19 + 3 unequal charges on the sphere S² with the long-range repulsion −r

22 classical particles lie on the unit sphere in ℝ³: 19 of kind A with charge q = 1 and 3 of kind B with charge q = 3. A pair at chord distance r has the energy qq′ times −r. Enclose the lowest total energy E₀.

Bounds are rounded outwards (lower ones down, upper ones up). Unless stated otherwise, gaps come from the printed bounds.

With t = x·y = 1 − r²/2, two unit charges have f(t) = −(2 − 2t)^(1/2). The zonal polynomials of S² are P₁ = t, P₂ = (3t² − 1)/2, P₃ = (5t³ − 3t)/2, P₄ = (35t⁴ − 30t² + 3)/8, … By the addition theorem, Σ_ij z_i z_j P_k(t_ij) ≥ 0 for any weights z.

First take z = q. Then any h = Σ c_k P_k ≤ f with c₁, c₂, … ≥ 0 gives E₀ ≥ [784c₀ − 46h(1)]/2, as Σq = 28 and Σq² = 46. That is the Delsarte–Yudin problem for M = 392/23 ≈ 17.043 equal particles. If their low multipoles vanished, a particle's partners would have Σ t^j = M⟨t^j⟩ − 1, with the uniform average ⟨t^j⟩, that is −1, 4.6812, −1, 2.4087, −1, 1.4348, … The best h of degree m touches f at the nodes t of their Gauss or Radau rule, with weights w, and proves 23 Σ w f. The table uses the unrounded t and w.
m | t (w) | f(t) | lower bound
1 | −0.062 (16.04) | −1.458 | −537.9
2 | −1 (3.96), 0.245 (12.09) | −2.000, −1.229 | −523.70
3 | −0.613 (7.81), 0.460 (8.24) | −1.796, −1.039 | −519.42
4 | −1 (1.68), −0.365 (7.87), 0.548 (6.49) | −2.000, −1.652, −0.9510 | −518.454
5 | −0.814 (3.93), −0.154 (6.7), 0.595 (5.42) | −1.905, −1.519, −0.8999 | −518.161
6 | −1 (0.54), −0.739 (3.94), −0.113 (6.29), 0.601 (5.27) | −2.000, −1.865, −1.492, −0.8933 | −518.139

A single h touches f at the same t for all pairs, whatever their charges. Instead give pairs of the kinds a and b their own h_ab = c_ab + Σ G_k[a, b] P_k ≤ f. If the matrices G_k are positive semidefinite, each multipole term T_k = ½ Σ_ij q_i q_j G_k[a_i, a_j] P_k(t_ij) is nonnegative, and E is a constant plus Σ_pairs qq′(f − h_ab) + Σ T_k. A certificate of degree 4, checked in interval arithmetic, is
h_AA = −1.341941 + 0.78183 P₁ + 0.1632 P₂ + 0.0581 P₃ + 0.01867 P₄
h_AB = −1.345271 + 0.76844 P₁ + 0.14672 P₂ + 0.04191 P₃ + 0.0089 P₄
h_BB = −1.350423 + 0.75529 P₁ + 0.13191 P₂ + 0.03045 P₃ + 0.00425 P₄
The G_k pass an exact positivity test, with determinants 8.3×10⁻⁶, 9.5×10⁻⁷, 1.3×10⁻⁵, 1.4×10⁻⁷. The constant is qq′c_ab for each pair, less ½q² Σ_k G_k[a, a] for each particle:
E₀ ≥ 171 × (−1.341941) + 171 × (−1.345271) + 27 × (−1.350423) − 9.5 × 1.0218 − 13.5 × 0.9219 = −518.127423.

Semidefinite programs give the best certificates. The middle columns are the dual optimum's nearest shell with at least 0.05 partners, as t (partners), and are uncertified.
degree | A around A | A around B | B around B | lower bound | seconds
1 | −0.01 (18) | −0.095 (19) | −0.187 (2) | −537.7 | 0.05
2 | 0.316 (14.07) | 0.194 (13.18) | 0.058 (2) | −523.50 | 0.1
4 | 0.651 (7.4) | 0.431 (7.73) | 0.24 (1.48) | −518.124 | 0.1
6 | 0.739 (5.24) | 0.486 (5.54) | 0.253 (2) | −517.606 | 0.2
8 | 0.762 (4.57) | 0.504 (4.57) | 0.296 (2) | −517.5270 | 0.3
13 | 0.763 (4.51) | 0.501 (4.59) | 0.297 (2) | −517.5255 | 0.4
22 | 0.764 (4.5) | 0.5 (4.6) | 0.298 (2) | −517.5253 | 0.7

The best of 800 numerical descents (point group C3v) has its nearest pairs in these ranges (up to four in a row).
pairs | t (partners) | energy of all such pairs
A around A | 0.8 to 0.67 (4.42), 0.47 to 0.07 (6.32), −0.18 (1.26), −0.3 (0.32) | −222.5410
A around B | 0.55 (3), 0.4 (2), −0.06 to −0.09 (3), −0.28 (2) | −262.4352
B around B | 0.27 (2) | −32.5256
So −517.5253 ≤ E₀ ≤ −517.5018. Relative to the correlation energy (the 25.50 saved over random positions), the gap is 2.5% with a single h of degree 6, and with matrices 79% at degree 1, 24% at 2, 2.4% at 4, 0.41% at 6, 0.099% at 8, 0.093% at 13 and 0.092% at 22.

From unrounded values, the last gap comes from f − h on AA pairs (30%), f − h on AB pairs (21%), T₆ (16%), T₁₁ (8%) and other terms, each no larger (25% in all). In the degree-22 certificate, the top eigenvectors of G₁, G₂, …, times the charges, weight a B 2.93, 2.58, 1.92, 1.04, 0.04 times as much as an A, against the charge ratio 3.